A two-dimensional donor in a 135° sector: Temple and Lehmann bounds

In effective atomic units, H = −½∇² − 2/r acts in the 2D continuum region r < 0.5, 0 < φ < 3π/4, with ψ = 0 at r = 0.5 and ψ = 0 on the flat part of the boundary. The wave function is regular at r = 0. Enclose E, the second level with the angular factor sin(4φ/3). Levels are counted within that sector.

Bounds, including intermediate ones, are rounded outwards (lower ones down, upper ones up). Gaps and percentages come from the printed numbers.

If E < ρ ≤ E₃, the third level, then (H − E)(H − ρ) ≥ 0. That gives Temple's E ≥ ⟨H⟩ − variance/(ρ − ⟨H⟩) whenever ⟨H⟩ < ρ. Removing the wall at r = 0.5 lowers every level, to the Coulomb level n = 4/3 + 5/2 = 23/6, so E₃ ≥ −2²/(2·(23/6)²) ≥ −0.1362. A share 0.051 of the kinetic energy holds −2/r above its level n = 11/6, −(72/121)/0.051. The other 0.949 sees the empty cavity, whose third level exceeds 227.3, so E₃ ≥ 0.949·227.3 − (72/121)/0.051 ≥ 204.0. The tangent 2/r ≤ (31/288)/r² + 288/31 turns the empty cavity's Bessel order 4/3 into 5/4. That function's third positive zero exceeds 10.54, so E₃ ≥ 10.54²/0.5 − 288/31 ≥ 212.8. Rounding down, take ρ = 212.

The angular factor is an eigenfunction of the angular Laplacian with eigenvalue −16/9. Put r = ½x and write the radial function as r^(4/3) f(x). On 0 < x < 1,
  Hf = [−6x f″ − 22f′ − 12f]/(3x).
The measure is x^(11/3) dx, and f needs f(1) = 0. The first four basis functions are
  f₁ = 1 − x,  Hf₁ = (10/3)/x + 4
  f₂ = x − x²,  Hf₂ = −(22/3)/x + 44/3 + 4x
  f₃ = x² − x³,  Hf₃ = −56/3 + 30x + 4x²
  f₄ = x³ − x⁴,  Hf₄ = −34x + (148/3)x² + 4x³
i, j | ⟨fᵢ, fⱼ⟩ | ⟨fᵢ, Hfⱼ⟩ | ⟨Hfᵢ, Hfⱼ⟩
1, 1 | 27/2380 | 453/1309 | 6869/462
1, 2 | 27/3910 | 138/595 | 10295/714
2, 2 | 27/5980 | 2589/13685 | 64723/3570
1, 3 | 27/5980 | 651/3910 | 282514/19635
2, 3 | 27/8671 | 7779/50830 | 808984/41055
3, 3 | 27/12064 | 447/3335 | 1736107/76245
1, 4 | 27/8671 | 75/598 | 592048/41055
2, 4 | 27/12064 | 10839/86710 | 10971166/533715
3, 4 | 27/16240 | 8043/69368 | 3212923/130065
4, 4 | 27/21280 | 5529/52780 | 7179137/260130

The 2×2 secular equation ε² − 142.934ε + 3301.58 ≈ 0 has roots 28.971 and 113.97 (rounded up), so E ≤ 113.97. Lehmann's vector, which maximizes the Temple bound, is near
  f = 3f₁ − 5f₂ = 3 − 8x + 5x²,
  Hf = (140/3)/x − 184/3 − 20x,
with ⟨H⟩ = 1156220/10197 ≈ 113.4 and variance 6909. Subtracting 6909/98.6 ≈ 70.1 gives E ≥ 43.3.
The 3×3 secular equation ε³ − 394.240ε² + 37963.7ε − 790744 ≈ 0 has roots 28.829, 105.56 and 259.86 (rounded up), so E ≤ 105.56. Lehmann's vector is near
  f = 5f₁ − 13f₂ + 7f₃ = 5 − 18x + 20x² − 7x³,
  Hf = 112/x − 904/3 + 158x + 28x²,
with ⟨H⟩ ≈ 105.7 and variance 1103. Subtracting 1103/106.3 ≈ 10.4 gives E ≥ 95.3.
The 4×4 secular equation ε⁴ − 854.517ε³ + 212104ε² − 1.71401e7 ε + 3.37581e8 ≈ 0 has roots 28.822, 102.69, 232.58 and 490.44 (rounded up), so E ≤ 102.69. Lehmann's vector is near
  f = 4f₁ + 3f₂ − 29f₃ + 20f₄ = 4 − x − 32x² + 49x³ − 20x⁴,
  Hf = −(26/3)/x + 1804/3 − 1538x + (2612/3)x² + 80x³,
with ⟨H⟩ ≈ 103.438 and variance 183.4. Subtracting 183.4/108.6 ≈ 1.689 gives E ≥ 101.74.

More polynomials close the gap, which is given relative to Δ = E₃ − E ≈ 114:
functions | Ritz upper | Temple with Ritz's vector | Lehmann lower | gap/Δ | seconds
2 | 114 | 42 | 43 | 0.62 | 0.002
3 | 105.6 | 93.2 | 95.7 | 0.087 | 0.003
4 | 102.69 | 99.22 | 101.83 | 0.0075 | 0.004
5 | 102.47 | 102.13 | 102.35 | 0.0011 | 0.005
7 | 102.43897 | 102.43707 | 102.43815 | 7.2e-6 | 0.008
9 | 102.4389023 | 102.4388987 | 102.4389007 | 1.4e-8 | 0.01

The lower bound that each floor gives, with four functions (the last is min Hψ/ψ for a polynomial with two nodes):
floor | ρ | Lehmann
free atom | −0.1362 | no bound
shared kinetic energy | 204 | 101.707
inverse-square tangent | 212.8 | 101.851
local energy | 216 | 101.900
At ρ = 212, raising the lower bound from 101.83 to 102.4389007 closes 71% of the 4-function gap.

Local-energy bounds on the same level with ∂ψ/∂r = −σψ at r = 0.5:
σ | lower | upper
0 | 58.40 | 58.41
2 | 62.62 | 62.63
20 | 85.12 | 85.13
∞ (ψ = 0) | 102.43 | 102.44